Raising a lower bound with batches of operators: 6 electrons in 5 orbitals of pyrrolidine with its N–H12 bond stretched to 1.35 Å

Pyrrolidine (C₄H₉N, SMILES C1CCNC1, with its heavy atoms numbered from the left), with its N–H12 bond stretched from 1.02 to 1.35 Å. Bond lengths in Å: C2–C3 1.55. We keep 6 electrons in 5 localized RHF/6-31G orbitals, and freeze the other 34. Filled in the mean field: 1 = σ(C2–C3), 2 = σ(N–H12), 3 = sp(N). Empty: 4 = σ*(N–H12), 5 = σ*(C2–C3).

Let a_p and b_p remove an up and a down electron from orbital p, and E_pq = a_p†a_q + b_p†b_q. Then H = Σ h_pq E_pq + ½ Σ (pq|rs) (E_pq E_rs − δ_qr E_ps) is defined by these rounded integrals, with h_pq = h_qp and (pq|rs) = (qp|rs) = (rs|pq). Any others are set to zero. That can drop small repulsion integrals. With that and the rounding, this H is only a model of the active space. Energies are in millihartree.
h11 = −2351, h22 = −2586, h33 = −2649, h44 = −2065, h55 = −1466, h12 = −8, h13 = 69, h14 = −4, h15 = 130, h23 = −138, h24 = −380, h25 = −8, h34 = −47, h35 = 57, h45 = 3
(11|11) = 679, (11|22) = 241, (11|33) = 247, (11|44) = 234, (11|55) = 616, (22|22) = 606, (22|33) = 474, (22|44) = 587, (22|55) = 242, (33|33) = 749, (33|44) = 487, (33|55) = 258, (44|44) = 611, (44|55) = 237, (55|55) = 607
(13|13) = 2, (15|15) = 152, (23|23) = 31, (24|24) = 179, (34|34) = 33, (35|35) = 9
(11|12) = −5, (11|14) = −3, (11|15) = −3, (11|23) = −9, (11|24) = 32, (11|34) = −6, (11|35) = 29, (11|45) = 3, (22|13) = −5, (22|15) = −27, (22|23) = 29, (22|24) = 31, (22|25) = 6, (22|34) = 31, (22|35) = −26, (33|12) = 3, (33|13) = −4, (33|14) = 3, (33|15) = −37, (33|23) = 25, (33|24) = 157, (33|34) = 7, (33|35) = −53, (44|13) = −4, (44|14) = 2, (44|15) = −27, (44|23) = 22, (44|24) = 21, (44|25) = 6, (44|34) = 25, (44|35) = −28, (55|12) = −4, (55|14) = −3, (55|15) = −3, (55|23) = −8, (55|24) = 36, (55|25) = −2, (55|34) = −6, (55|35) = 27, (55|45) = 2
(13|15) = 13, (13|23) = 2, (15|24) = −11, (15|34) = 2, (15|35) = 4, (23|24) = 8, (23|25) = −2, (23|34) = 29, (23|35) = −4, (23|45) = −3, (24|35) = −14, (24|45) = 3, (25|34) = −2, (34|35) = −3, (34|45) = −3

E₀ is the lowest energy of this finite-basis H for 6 electrons with total spin 0. ⟨H⟩ is linear in the moments γ_pq = ⟨E_pq⟩ and Γ(pq|rs) = ⟨E_pq E_rs⟩ − δ_qr γ_ps, the spin-free one- and two-electron reduced density matrices (RDMs). As H is real, we can take the state to be real, with γ_pq = γ_qp and Γ(pq|rs) = Γ(rs|pq) = Γ(qp|sr). Minimizing ⟨H⟩ over all values of the moments that meet a chosen set of necessary conditions is a semidefinite program, and gives a lower bound (the variational 2-RDM method, or bootstrap).

Our operators are the excitations E_pq, the triplet excitations M_pq = √6 b_p†a_q, the singlet pairs S_pq = b_q a_p + b_p a_q, the triplet pairs T_pq = √6 a_q a_p, the hole pairs S† and T†, and c_p = √2 a_p and c†. The square roots only clear fractions. Averaging a state over all directions of its spin leaves γ and Γ unchanged, so we always do so, for trial states too. Then γ and Γ determine the averages of our operators' products.

The N-representability conditions that we impose are:
- Sum rules, two for the number of electrons and one for the total spin: Σ γ_pp = 6, Σ_r Γ(pq|rr) = 5γ_pq and Σ_r Γ(pr|rq) = −γ_pq.
- Box bounds: 0 ≤ γ_pp ≤ 2, 0 ≤ Γ(pp|qq) ≤ 4, and any other γ is within ±1 and Γ within ±2.
- ⟨A†A⟩ ≥ 0 for each single operator A above.
- The square O†O has ⟨O†O⟩ ≥ 0 for every real combination O of the operators in a chosen basis, so that their moment matrix ⟨A†B⟩ is positive semidefinite. It has a block for each type of operator, and the constant 1 counts as type E. Complete blocks give the P (S, T), Q (S†, T†) and G (E, M) conditions.

This H is small enough to diagonalize, so we do that first. To make a trial state, we take the main kets of the exact lowest state, and optimize and round their amplitudes. This trial state, which we don't normalize, gives an upper bound. In its kets, pq creates the singlet pair a_p†b_q† + a_q†b_p†, and pp creates a_p†b_p†.
ψ = 1000|11 22 33⟩ − 165|11 33 44⟩ − 87|22 33 55⟩ − 26|11 22 44⟩ − 17|11 23 44⟩ + 14|33 44 55⟩ + 7|11 24 35⟩ + 5|13 22 55⟩ + 5|15 24 33⟩ − 3|11 22 55⟩ − 3|11 24 33⟩ + 2|22 44 55⟩ + |23 44 55⟩
Its energy is U ≈ −9400.235, and its correlation energy, counted from its first ket, is 44. The orbitals hold 1.98, 1.95, 2.00, 0.06 and 0.02 electrons, each rounded separately. By the gap we mean U minus the lower bound, and by a gain or loss a rise or fall of the lower bound. We also solve with complete blocks beforehand, and use that bound and E₀ to judge our progress and decide when to stop.

We start from 21 operators, and add 26 by a quick search that, after each solve, takes the candidate with the highest estimated gain per operator. That gives this basis:
Block E: all but E11, E14, E21, E23, E25, E31, E32, E34, E43, E52, E53 and E54
Block M: all but M11, M21, M41, M43, M52, M54 and M55
Block S: S22, S24, S44
Block S†: S22†, S24†, S33†, S44†
Block T: T24, T45
Block T†: T24†, T34†
Block c: c2, c4
Block c†: c2†, c4†
The bound is then −9406.30.

For a large molecule, one solve for each operator is too slow, so here we add batches of up to 6. A candidate is an operator or small group that would give its block a negative eigenvalue at the minimizer, and its square is that of the lowest eigenvector. In each round we shortlist up to 80 candidates, by cheap estimates that use ψ. Choices are made before rounding, and ties or very near ties are broken arbitrarily. Gains, losses and computed bounds follow from the rounded gaps, so a very small gain or loss shows as zero. Moments, matrix entries, weights and other diagnostics are each rounded from unrounded values, so they can disagree in the last digits, or show as zero when small. Numbers are computed in floating point unless they are called proved. Proved bounds are rounded outwards, and the windows between them come from the printed numbers, as do percentages. By the minimizer we mean the optimal moments, taken near their analytic centre if they aren't unique.

If a square averages to −v at the minimizer, forcing it up to zero should raise the bound by about kv²/2, where k is its stiffness. A new operator often gains more than that, since it allows other squares too. One extra solve gives the stiffness of every square: 1/k = gᵀ(∇²Φ)⁻¹g, where g is the gradient of that average with respect to the independent moments, and Φ = −μ Σ log det is the interior-point solver's barrier, summed over the blocks and scalar inequalities, at the central path's point with μ = gap/200.

Candidates can overlap, if they push the minimizer the same way. With C_ij = g_iᵀ(∇²Φ)⁻¹g_j, the overlap of two is C_ij/√(C_ii C_jj), and a batch's joint estimate is the maximum of w·v − wᵀCw/2 over weights w ≥ 0. We fill batches in several ways: by violation per operator, by estimate per operator, by whatever adds most to the joint estimate per operator, and by estimate within each of the two most promising blocks, if that gives a full batch that is new. To offset the factors √6, we divide the violations in blocks M, T and T† by 3 before comparing them. We then solve again for each batch and keep the best. The gains of single candidates and pairs are shown only for comparison, and the pairs are mostly those with the lowest and highest overlaps.

Round 1. The gap is 6.06.
The off-diagonal moments that lower the minimizer's energy most, relative to ψ, are Γ(22|34) = −0.07 (0.00 in ψ; coefficient 62 in ⟨H⟩, counting every term with this moment), Γ(24|35) = 0.17 (0.03 in ψ; coefficient −28 in ⟨H⟩) and Γ(15|15) = −0.191 (−0.172 in ψ; coefficient 152 in ⟨H⟩).
The candidates in any of the batches:
add | lowest eigenvector of the enlarged matrix | eigenvalue −v | eigenvector's square in ψ | k | kv²/2 | gain
E21 | 0.8 E15 − 0.6 E21 + 0.1 E35 + 0.07 E51 + … | −0.058 | 0.018 | 34 | 0.06 | 0.24
E23 | 0.5 E15 + 0.5 E23 − 0.5 E45 − 0.3 E12 + … | −0.027 | 0.019 | 24 | 0.01 | 0.33
E25 | 0.8 E25 + 0.4 E35 + 0.3 E44 + 0.3 E45 + … | −0.023 | 0.013 | 820 | 0.22 | 0.34
E31 | 0.8 E31 + 0.5 E45 − 0.3 E24 + 0.3 E44 + … | −0.0064 | 0.0076 | 1900 | 0.04 | 0.39
E43 | 0.8 E15 − 0.4 E24 − 0.3 E35 + 0.09 E43 + … | −0.014 | 0.013 | 720 | 0.07 | 0.89
E52 | 0.9 E24 + 0.3 E35 − 0.2 E44 − 0.05 E52 + … | −0.0044 | 0.0069 | 4800 | 0.05 | 0.15
E53 | 0.8 E24 − 0.5 E35 + 0.2 E42 − 0.09 E53 + … | −0.018 | 0.017 | 8300 | 1.3 | 1.80
M11 | 0.7 M11 + 0.4 M32 + 0.3 M22 − 0.3 M33 + … | −0.019 | 0.0074 | 500 | 0.09 | 0.34
M21 | 0.7 M15 + 0.6 M21 − 0.3 M14 + 0.2 M31 + … | −0.21 | 0.057 | 1.2 | 0.03 | 0.37
S11†, S25† | 0.7 S11† − 0.6 S25† + 0.4 S24† + … | −0.15 | 0.035 | 1.6 | 0.02 | 0.18
S12† | 0.7 S22† + 0.6 S24† + 0.4 S12† + 0.2 S33† + … | −0.0023 | 0.00035 | 3100 | 0.01 | 0.03
S13† | 0.7 S13† − 0.7 S22† + 0.2 S24† − 0.1 S44† + … | −0.037 | 0.0001 | 0.12 | <0.01 | 0.16
S23† | 0.7 S23† + 0.7 S24† − 0.05 S33† + 0.03 S22† + … | −0.0051 | 0.0015 | 8400 | 0.11 | 0.22
T12† | 0.6 T12† − 0.6 T34† − 0.6 T24† | −0.0041 | 0.00060 | 330 | <0.01 | 0.01
T13† | 0.8 T24† + 0.6 T34† − 0.07 T13† | −0.000083 | 0.00017 | 0.72 | <0.01 | 0.00
T15† | 0.8 T15† + 0.6 T24† − 0.1 T34† | −0.017 | <0.0001 | 240 | 0.03 | 0.05
T23† | 0.8 T23† + 0.6 T24† − 0.05 T34† | −0.012 | 0.0002 | 1600 | 0.12 | 0.26
T25† | 0.7 T24† + 0.6 T34† − 0.4 T25† | −0.030 | 0.018 | 1000 | 0.45 | 0.68
T35† | 0.7 T35† + 0.7 T24† + … | −0.024 | 0.0030 | 260 | 0.07 | 0.12
T45† | 0.8 T24† + 0.5 T34† − 0.012 T45† | −0.00079 | 0.00094 | 13000 | <0.01 | 0.02
Some pairs of them:
one | other | overlap | gain from both
E31 | S12† | 0.18 | 0.42
E43 | T13† | −0.69 | 0.91
M21 | S11†, S25† | 0.75 | 0.52
S23† | T23† | 0.71 | 0.29
The batches:
filled by | candidates | sum of estimates | joint estimate | gain
most violated | S11†, S25†; M21; E21; S13†; E23 | 0.12 | 0.08 | 0.88
highest estimates | E53; T25†; E25; T23†; S23†; M11 | 2.29 | 2.0 | 3.00
best joint estimate | E53; T25†; E43; T13†; T23†; S12† | 1.95 | 2.5 | 3.66
block E only | E53; E25; E43; E21; E52; E31 | 1.74 | 1.8 | 3.79
block T† only | T25†; T23†; T35†; T15†; T45†; T12† | 0.67 | 0.64 | 2.23
We keep E21, E25, E31, E43, E52 and E53.

The dual solution is a certificate: it writes ⟨H⟩ as the bound plus nonnegative terms, such as weighted squares. A term's slack is its value in ψ, so the slacks add up to the gap and show where the bound, or ψ, falls short. In a tight certificate, an operator's square can therefore have a large weight only if the operator nearly annihilates ψ. A certificate's split into squares isn't unique, so squares that we quote in different places can come from different splits.

Round 2. The gap is 2.271.
Terms with most slack, taking at most one from each block: the square of M24 + 0.53 M44 + 0.47 M22 − 0.31 M32 + … with weight 63 has 0.5; the square of E35 − E33 − 0.98 E44 + 3.92 + … with weight 86 has 0.5; the square of S33† + 0.17 S22† + 0.09 S24† + 0.07 S44† with weight 120 has 0.12.
The candidates in any of the batches:
add | eigenvector | −v | in ψ | k | kv²/2 | gain
E23 | 0.7 E45 + 0.4 E24 − 0.3 E23 + 0.3 E44 + … | −0.0065 | 0.014 | 1500 | 0.032 | 0.203
E54 | 0.7 E25 + 0.6 E54 + 0.2 E35 − 0.2 E15 + … | −0.090 | 0.023 | 6.1 | 0.025 | 0.087
M21 | 0.6 M21 − 0.6 M34 − 0.5 M14 − 0.1 M12 + … | −0.24 | 0.064 | 0.41 | 0.012 | 0.071
M54 | 0.7 M25 − 0.6 M54 − 0.2 M15 + 0.2 M35 + … | −0.26 | 0.069 | 0.31 | 0.010 | 0.070
M55 | 0.7 M55 + 0.4 M24 − 0.4 M22 + 0.3 M44 + … | −0.012 | 0.0024 | 590 | 0.042 | 0.057
S55 | 0.7 S24 + 0.7 S55 + 0.05 S44 + 0.03 S22 | −0.19 | 0.017 | 0.23 | 0.004 | 0.013
S11† | 0.7 S24† + 0.7 S11† + 0.2 S22† + 0.03 S44† + … | −0.13 | 0.014 | 0.28 | 0.002 | 0.009
S12† | 0.6 S22† + 0.6 S33† + 0.4 S12† + 0.3 S24† + … | −0.0015 | 0.00053 | 5300 | 0.006 | 0.022
S13† | 0.7 S24† + 0.7 S13† − 0.03 S22† + … | −0.074 | 0.0003 | 4.7 | 0.013 | 0.016
S23† | 0.7 S23† + 0.7 S24† + 0.1 S22† + 0.03 S33† + … | −0.0071 | 0.00032 | 7100 | 0.18 | 0.182
S34† | 0.6 S33† − 0.6 S34† − 0.5 S24† − 0.04 S22† + … | −0.0019 | 0.0012 | 12000 | 0.022 | 0.049
S35† | 0.7 S35† − 0.5 S33† − 0.4 S22† − 0.3 S24† + … | −0.0048 | 0.0013 | 2800 | 0.032 | 0.106
S45† | 0.9 S33† + 0.3 S22† + 0.2 S24† − 0.03 S45† + … | −0.0021 | 0.0030 | 10000 | 0.022 | 0.065
T13† | 0.7 T24† − 0.7 T13† + 0.03 T34† | −0.22 | <0.001 | 0.83 | 0.020 | 0.015
T14† | T24† + 0.3 T34† + 0.1 T14† | −0.00023 | 0.00063 | 24000 | 0.001 | 0.003
T15† | 0.7 T15† + 0.6 T34† + 0.3 T24† | −0.0070 | 0.00017 | 180 | 0.004 | 0.004
T23† | 0.7 T23† + 0.7 T24† + … | −0.026 | 0.0001 | 1400 | 0.47 | 0.458
T25† | 0.8 T34† + 0.6 T24† − 0.2 T25† | −0.0032 | 0.0028 | 11000 | 0.056 | 0.085
T35† | 0.8 T35† − 0.6 T34† − 0.05 T24† | −0.0052 | 0.0043 | 860 | 0.012 | 0.018
Some pairs of them:
one | other | overlap | gain from both
M54 | S55 | 0.96 | 0.071
S13† | T13† | 0.78 | 0.019
S23† | T13† | 0.13 | 0.191
T15† | T35† | −0.27 | 0.034
The batches:
filled by | candidates | sum of estimates | joint estimate | gain
most violated | S55; S11†; E54; M54; M21; S13† | 0.066 | 0.043 | 0.179
highest estimates | T23†; S23†; T25†; M55; S35†; E23 | 0.812 | 0.52 | 0.741
best joint estimate | T23†; S45†; S34†; M55; S12†; T25† | 0.618 | 0.60 | 0.797
block T† only | T23†; T25†; T13†; T35†; T15†; T14† | 0.563 | 0.51 | 0.804
block S† only | S23†; S35†; S34†; S45†; S13†; S12† | 0.275 | 0.26 | 0.753
We keep T13†, T14†, T15†, T23†, T25† and T35†. The new certificate has T25† in the square of T35† − 0.81 T34† − 0.66 T24† + 0.39 T15† + 0.23 T25† + …, with weight 25, and its cross terms with T25† supply −14 of the coefficient −16 of γ12 in ⟨H⟩.

Round 3. The gap is 1.467.
The candidates in any of the batches:
add | eigenvector | −v | in ψ | k | kv²/2 | gain
E14 | 0.8 E14 + 0.6 E21 + 0.1 E12 − 0.04 E55 + … | −0.076 | 0.021 | 1.0 | 0.003 | 0.056
E54 | 0.7 E25 − 0.6 E54 + 0.2 E15 − 0.2 E35 + … | −0.10 | 0.023 | 1.5 | 0.008 | 0.034
M11 | 0.6 M11 + 0.5 M22 + 0.4 M24 + 0.2 M14 + … | −0.0084 | 0.0012 | 530 | 0.019 | 0.042
M21 | 0.8 M14 − 0.6 M21 + 0.1 M12 − 0.04 M23 + … | −0.24 | 0.066 | 0.11 | 0.003 | 0.041
M43 | 0.7 M34 − 0.4 M35 − 0.4 M24 − 0.05 M43 + … | −0.015 | 0.0085 | 2.5 | <0.001 | 0.356
M52 | 0.8 M45 + 0.4 M34 − 0.3 M25 + 0.06 M52 + … | −0.012 | 0.053 | 11 | 0.001 | 0.032
M54 | 0.7 M25 + 0.6 M54 + 0.2 M15 − 0.2 M35 + … | −0.29 | 0.071 | 0.16 | 0.007 | 0.051
M55 | 0.7 M55 − 0.5 M22 − 0.4 M24 + 0.2 M33 + … | −0.010 | 0.0016 | 450 | 0.023 | 0.042
S33 | S44 − 0.2 S24 + 0.2 S22 + 0.04 S33 | −0.0015 | 0.0033 | 10000 | 0.011 | 0.015
S55 | 0.7 S24 − 0.7 S55 − 0.06 S44 + … | −0.20 | 0.017 | 0.10 | 0.002 | 0.003
S11† | 0.7 S24† + 0.7 S11† + 0.1 S22† + … | −0.19 | 0.014 | 0.21 | 0.004 | 0.004
S12† | 0.6 S33† + 0.6 S24† + 0.4 S12† + 0.3 S22† + … | −0.0016 | 0.00067 | 5100 | 0.007 | 0.014
S14† | 0.7 S33† + 0.5 S22† + 0.4 S14† + 0.2 S24† + … | −0.0016 | 0.0031 | 3800 | 0.005 | 0.013
S23† | 0.9 S23† − 0.4 S22† − 0.2 S24† − 0.1 S33† + … | −0.0014 | 0.00019 | 13000 | 0.013 | 0.027
S34† | 0.6 S34† − 0.6 S33† + 0.5 S24† + 0.2 S22† + … | −0.0011 | 0.00094 | 17000 | 0.010 | 0.017
S35† | 0.7 S33† − 0.5 S35† + 0.4 S24† + 0.1 S22† + … | −0.0011 | 0.0010 | 8000 | 0.005 | 0.025
S45† | S33† + 0.09 S24† + 0.04 S44† − 0.04 S45† + … | −0.0025 | 0.0035 | 9000 | 0.028 | 0.076
Some pairs of them:
one | other | overlap | gain from both
E14 | M21 | 1.00 | 0.067
E54 | M52 | 0.97 | 0.062
S55 | S11† | 0.01 | 0.007
S23† | S34† | −0.24 | 0.164
The batches:
filled by | candidates | sum of estimates | joint estimate | gain
most violated | S55; S11†; E54; M54; M21; E14 | 0.027 | 0.011 | 0.106
highest estimates | S45†; M55; M11; S23†; S33; S34† | 0.104 | 0.10 | 0.392
best joint estimate | S45†; M55; S34†; S23†; S12†; S33 | 0.092 | 0.13 | 0.400
block S† only | S45†; S23†; S34†; S12†; S35†; S14† | 0.068 | 0.10 | 0.396
block M only | M55; M11; M54; M21; M52; M43 | 0.053 | 0.029 | 0.514
We keep M11, M21, M43, M52, M54 and M55. To see why M34 and M43 go together, note that M34|11 22 44⟩ = −M43|11 22 33⟩. These kets have amplitudes −26 and 1000 in ψ, so they cancel in M34 − 0.026 M43. Its square averages to 0.0020 in ψ, against 0.0059 for M34 alone. The new certificate has M43 in the square of M34 − 0.39 M44 − 0.38 M22 − 0.04 M43 + …, with weight 48, and its cross terms with M43 supply 12 of the coefficient 33 of Γ(34|34) in ⟨H⟩.

Round 4. The gap is 0.953.
Slack in each block or other part of the certificate, leaving out any that rounds to zero: E 0.38, M 0.38, S† 0.01, T† 0.18.
The candidates in any of the batches:
add | eigenvector | −v | in ψ | k | kv²/2 | gain
E34 | 0.7 E34 − 0.5 E35 − 0.3 E25 + 0.3 E24 + … | −0.0034 | 0.0019 | 15000 | 0.087 | 0.159
S15 | 0.8 S15 + 0.5 S44 − 0.2 S24 + 0.08 S22 | −0.0027 | 0.0018 | 170 | 0.001 | 0.001
S11†, S55† | 0.7 S11† + 0.6 S22† + 0.3 S33† + 0.1 S24† + … | −0.041 | 0.0020 | 0.025 | <0.001 | 0.319
S12† | 0.7 S12† + 0.6 S22† + 0.4 S33† + 0.1 S44† + … | −0.0020 | 0.00025 | 3600 | 0.007 | 0.011
S13† | 0.7 S22† + 0.7 S13† + 0.2 S33† + 0.1 S44† + … | −0.0078 | 0.00053 | 130 | 0.004 | 0.009
S23† | 0.6 S33† + 0.6 S22† + 0.5 S23† + 0.1 S44† + … | −0.00049 | 0.00019 | 69000 | 0.008 | 0.018
S34† | 0.8 S34† + 0.5 S24† + 0.4 S33† + … | −0.0010 | 0.00032 | 59000 | 0.030 | 0.040
S35† | 0.6 S35† − 0.6 S24† − 0.4 S33† − 0.2 S22† + … | −0.0025 | 0.00064 | 7300 | 0.023 | 0.034
S45† | 0.9 S33† + 0.3 S22† + 0.2 S24† − 0.015 S45† + … | −0.00040 | 0.00078 | 99000 | 0.008 | 0.015
S55† | 0.8 S33† + 0.5 S22† + 0.1 S44† + 0.04 S55† + … | −0.0063 | 0.0058 | 1500 | 0.030 | 0.229
T45† | 0.9 T15† − 0.4 T34† − 0.3 T24† + 0.004 T45† + … | −0.000071 | 0.00068 | 230000 | 0.001 | 0.003
Some pairs of them:
one | other | overlap | gain from both
E34 | S45† | 0.43 | 0.159
S23† | S35† | 0.09 | 0.053
S34† | T45† | −0.17 | 0.045
S35† | S55† | 0.51 | 0.241
The batches:
filled by | candidates | sum of estimates | joint estimate | gain
most violated | S11†, S55†; S13†; E34; S15; S35† | 0.115 | 0.10 | 0.482
highest estimates | E34; S55†; S34†; S35†; S23†; S45† | 0.186 | 0.12 | 0.463
best joint estimate | E34; S55†; S34†; T45†; S12†; S35† | 0.178 | 0.14 | 0.453
block S† only | S55†; S34†; S35†; S23†; S45†; S12† | 0.106 | 0.085 | 0.450
We keep E34, S15, S11†, S13†, S35† and S55†. Since E34 puts an electron into the nearly full sp(N), it nearly annihilates ψ, and its square averages to only 0.0020 there. The new certificate has E34 in the square of E34 + 0.38 E24 + 0.21 E22 − 0.73 + …, with weight 103, and its cross terms with E34 supply 43 of the coefficient 62 of Γ(22|34) in ⟨H⟩.

With 24 operators added, the bound is −9400.706 and the gap is 0.471. We stop here, because little is left to gain in this way.

To judge what completing one block would gain, we can add up kv²/2 over the negative eigenvectors that it would have at the last minimizer:
block | lowest eigenvalue | Σ kv²/2 | gain
E | −0.0011 | 0.007 | 0.030
M | −0.00032 | <0.001 | 0.003
S | −0.021 | 0.005 | 0.090
S† | −0.0055 | 0.033 | 0.074
T | 0.0009 | 0 | 0.000
T† | −0.0010 | 0.015 | 0.036
Completing every block, which gives all of P, Q and G, would leave a gap of 0.243. Adding the T1 and T2 conditions as well, ⟨O†O + OO†⟩ ≥ 0 for every cubic O, would leave 0.078.

Call an orbital full if it holds over 1.5 electrons in ψ, empty if under 0.5, and otherwise half-full. This is what the bound loses when a whole class of operators is taken out of the basis, leaving aside the constant and any linear operators:
block | takes electrons from | puts them into | operators | loss
E | full | full | 6 | 6.36
E | empty | full | 5 | 12.07
E | full | empty | 6 | 11.47
E | empty | empty | 3 | 6.34
M | full | full | 9 | 73.4
M | empty | full | 6 | 6.98
M | full | empty | 5 | 0.672
M | empty | empty | 4 | 0.245
S | empty, full | – | 2 | 0.000
S | full, full | – | 1 | 0.000
S | empty, empty | – | 1 | 0.000
S† | – | full, full | 4 | 1.921
S† | – | empty, full | 2 | 0.069
S† | – | empty, empty | 2 | 1.500
T | empty, full | – | 1 | 0.000
T | empty, empty | – | 1 | 0.000
T† | – | full, full | 2 | 0.020
T† | – | empty, full | 6 | 1.271

The sum-of-squares certificate for the conditions that we chose, rounded to rational numbers and verified in exact arithmetic, proves E₀ ≥ −9400.707. These are some of its main squares:
weight | operator | slack
467 | E15 + 0.09 E51 − 0.07 E33 + 0.26 + … | 0.023
391 | E22 + E44 + 0.88 E33 − 3.77 + … | 0.103
332 | E24 + 0.16 E42 + 0.11 E34 − 0.08 + … | 0.064
94 | M15 − 0.09 M51 − 0.07 M31 − 0.04 M35 + … | 0.007
59 | S11† + 0.09 S55† + 0.08 S35† − 0.03 S13† + … | 0.003
58 | M24 − 0.39 M33 + 0.31 M44 + 0.26 M22 + … | 0.011
Note that E15|22 33 55⟩ = E51|11 22 33⟩. These kets have amplitudes −87 and 1000 in ψ, so they cancel in E15 + 0.087 E51. Its square averages to 0.00025 in ψ, against 0.015 for E15 alone.
The sum E22 + E44 counts the electrons in σ(N–H12) and σ*(N–H12) together, and that number fluctuates much less than its parts: its variance is 0.0032 in ψ, against 0.10 for E22 alone.
Note that E24|11 33 44⟩ = E42|11 22 33⟩. These kets have amplitudes −165 and 1000 in ψ, so they cancel in E24 + 0.17 E42. Its square averages to 0.0012 in ψ, against 0.054 for E24 alone.

With the trial state, we have proved −9400.707 ≤ E₀ ≤ −9400.235, a window of 0.472, or 1.1% of ψ's correlation energy. Our earlier diagonalization gave E₀ ≈ −9400.312, so the lower bound is off by 0.395 and the upper by 0.077.